Certified bond orders and spin densities of a star with 4 arms in the Hubbard model

The five sites have one orbital each, and the four bonds are 1–2, 1–3, 1–4 and 1–5. The Hamiltonian is H = −t Σ hᵢⱼ + U Σ nᵢ↑nᵢ↓, where hᵢⱼ = Σσ (c†ᵢσ cⱼσ + h.c.) hops along a bond. Here t = 1 and U = 2, so energies are in units of t.

Consider the lowest state of this finite lattice model with three electrons and total spin S = Sᶻ = 1/2, or the equal mixture if there are several. We bound its expectation values of six local operators X, such as h₁₂, Sᶻ₂, n₂↑n₂↓ and S₁·S₂. A bond's order is ⟨hᵢⱼ⟩/2.

Bounds are rounded outwards (lower ones down, upper ones up). Ratios and percentages come from the printed numbers.

The one-electron levels are ±2 and 0 (three times), so three free electrons leave an open shell, with one in the three orbitals at 0. A numerical eigenvector of spin 1/2 over 50 determinants shows that the lowest doublet has ⟨H⟩ ≤ −3.3517, against −3.2281 for the best determinant found, a correlation energy of 0.1236. So that doublet's ⟨X⟩ lies between the least and greatest values over all moments that obey its ceiling on ⟨H⟩, make ⟨A†B⟩ a positive semidefinite matrix, and have ⟨A†Z⟩ = 0 for Z = Σnᵢ − 3 and the total Sᶻ − 1/2 and S⁺. Operators that lead to an impossible sector are set to annihilate the state. They are also invariant under the 24 permutations of the sites that preserve H. A and B run over 1, cᵢσ, nᵢ, nᵢ↑nᵢ↓, cᵢ↑cᵢ↓ and the spins Sᵢ and the families below, together with adjoints, spin-rotated images and i ↔ j.

level | added | moments | ⟨H⟩ ≥ | room under the ceiling | room/correlation energy | seconds for all X
1 | nᵢ↓cᵢ↑ on the 5 sites | 39 | −3.3923 | 0.0406 | 33% | 0.5
2 | Sᶻᵢcⱼ↑ + S⁻ᵢcⱼ↓ on the 4 bonds | 54 | −3.3662 | 0.0145 | 12% | 0.6
3 | Sᶻᵢcₖ↑ + S⁻ᵢcₖ↓ on the 6 pairs i, k two bonds apart; c†c and cc on all 10 pairs (the D, Q and G conditions) | 92 | −3.3521 | 0.0004 | 0.32% | 1.8
4 | stationarity conditions, ⟨[H, A†B]⟩ = 0, true of any eigenstate, for A and B of the form cᵢ↑ or nᵢ↓cᵢ↑ | 94 | −3.3520 | 0.0003 | 0.24% | 1.8

Each end of each interval on ⟨X⟩ has its own verified certificate.

X | level 1 | level 2 | level 3 | level 4 | symmetry-averaged trial state
h₁₂ | [0.898, 0.980] | [0.926, 0.973] | [0.9492, 0.9560] | [0.9527, 0.9532] | 0.9528
Sᶻ₁ | [−0.082, 0.084] | [−0.033, 0.027] | [−0.0135, −0.0054] | [−0.0106, −0.0095] | −0.0097
Sᶻ₂ | [0.104, 0.146] | [0.118, 0.134] | [0.1263, 0.1284] | [0.1273, 0.1277] | 0.1274
n₁↑n₁↓ | [0.079, 0.207] | [0.112, 0.185] | [0.1445, 0.1550] | [0.1495, 0.1501] | 0.1498
n₂↑n₂↓ | [0.004, 0.031] | [0.012, 0.028] | [0.0187, 0.0211] | [0.0199, 0.0202] | 0.0199
S₁·S₂ | [−0.142, −0.071] | [−0.122, −0.092] | [−0.1103, −0.1063] | [−0.1090, −0.1081] | −0.1083

Level 3 proves that the spin density on site 1 is negative.

A worse trial state raises the ceiling. At level 3 the interval for h₁₂ then grows like this:

ceiling raised by | room | interval | width/√room
0 | 0.0004 | [0.9492, 0.9560] | 0.34
0.0003 | 0.0007 | [0.9478, 0.9574] | 0.36
0.0009 | 0.0013 | [0.9457, 0.9592] | 0.37
0.005 | 0.0054 | [0.9375, 0.9658] | 0.39

From the first row to the third, the width goes as the room to the power 0.58.